One electron on the bare nuclei of C₃H₆N₂Si (SMILES [SiH3]c1ncc[nH]1)

The 12 nuclei of C₃H₆N₂Si are fixed by this idealized Z-matrix, in bohr and degrees:
Si1
C2 Si1 3.45
N3 C2 2.5 Si1 122
C4 N3 2.6 C2 106 Si1 180
C5 C4 2.6 N3 111 C2 0
N6 C5 2.6 C4 105 N3 0
H7 Si1 2.8 C2 112 N3 −60
H8 Si1 2.8 C2 112 N3 60
H9 Si1 2.8 C2 108 N3 180
H10 C4 2.05 N3 121 C2 180
H11 C5 2.05 C4 132 N3 180
H12 N6 1.9 C2 126 Si1 0
One nonrelativistic electron in ℝ³ has H = −½Δ − Σ Zᵢ/rᵢ in atomic units. We enclose the deepest levels of this ion, C₃H₆N₂Si⁵¹⁺.

Bounds are rounded outwards (lower ones down, upper ones up). Percentages come from the printed numbers.

Near a nucleus Z, the other 11 attract by Φ + U₁ + U₂ + …, where the multipole Uₗ has the angular mean square (Mₗrˡ)²/(2l+1), so M₁ is the field. Its 1s level should be near e = −Z²/2 − Φ. Distances are shown rounded, but all sums use them unrounded.
Si1: Φ = 6/3.45 + 7/5.22 + 6/7.41 + 6/7.59 + 7/5.47 + 3×1/2.8 + 1/9.21 + 1/9.45 + 1/5.97 ≈ 7.413, so e ≈ −105.413. The fields, 0.50 from C2, 0.26 from N3, 0.23 from N6, 0.13 from H7 and 7 more, combine to M₁ = 1.07; M₂ = 0.206 and M₃ = 0.083.

Cutting space into disjoint balls and their exterior, with Neumann conditions, lowers every level. For a nucleus alone in a ball of radius d, the slopes of hydrogen's regular s and p solutions at Zd give floors, in units of Z²: Si (d = 1) has its first two levels above −0.501×196 and −0.127×196; N (d = 0.7) has no level under −0.508×49; C (d = 0.7) has no level under −0.522×36; H (d = 0.6) has no level under −2.557. In N6's ball the others attract by at most Σ Z/(distance − 0.7) ≈ 14/4.77 + 6/1.93 + 7/3.51 + 6/3.43 + 6/1.9 + 2×1/6.63 + 1/5.25 + 1/5.43 + 1/3.39 + 1/1.2, which rounds up to 14.8. The exterior's potential is harmonic, so it is lowest on some ball's surface. For each ball, here are that attraction, the floors under its first two levels, and the floor under the potential on its surface.
ball | others | first | second | surface
Si1 | 9.7 | −107.9 | −34.6 | −23.7
C2 | 17.5 | −36.3 | – | −26.1
N3 | 14.5 | −39.4 | – | −24.5
C4 | 14.4 | −33.2 | – | −23.0
C5 | 14.3 | −33.1 | – | −22.9
N6 | 14.8 | −39.7 | – | −24.8
H12 (the worst H) | 14.8 | −17.4 | – | −16.5
So at most one level lies under ρ = −39.7, set by N6's first level, and the ground energy is at least −107.9, against −1352 for the united atom. The balls tried give no ρ a full hartree above the 1s levels of C and N, so those aren't enclosed.

With that count, Temple's lower bound lies about σ²/(−39.7 − e) under the energy of a trial function with variance σ². A plain 1s has σ² ≈ M₁²/Z² + 9M₂²/2Z⁴ + 45M₃²/Z⁶. The factor 1 + Σ Uₗ(1/(lZ²) + r/((l+1)Z)), over l ≤ L, cancels those multipoles and gains about 9M₁²/4Z⁴ + 15M₂²/2Z⁶ + 525M₃²/8Z⁸.
Si1: σ² ≈ 1.07²/196 + 0.206²/8537 + 0.083²/167323 ≈ 0.0058, and with every remainder bounded it is at most 0.0059, costing 0.0059/65.7 = 9.0×10⁻⁵. Polarizing gains 6.7×10⁻⁵ + 4.2×10⁻⁸ + 3.1×10⁻¹⁰, and leaves σ² ≤ 5.6×10⁻⁶, 7.8×10⁻⁸, 3.4×10⁻⁸ for L = 1, 2, 3.

Temple's and Ritz's bounds take 0.1 s of interval arithmetic. The table has the level's enclosure without polarization, its widths before rounding as L grows, and the best enclosure.
level | near | L=0 | widths at L=1, 2, 3 | best | width/Φ
1 | Si1 | [−105.412714, −105.412623] | 8×10⁻⁸, 1×10⁻⁹, 4×10⁻¹⁰ | [−105.412691402, −105.412691401] | 1×10⁻⁸%

To more digits Si1's e is in [−105.4126239, −105.4126238], so level 1 lies between 6.75×10⁻⁵ and 6.77×10⁻⁵ below it. The balls' −107.9 was 2.4% too low.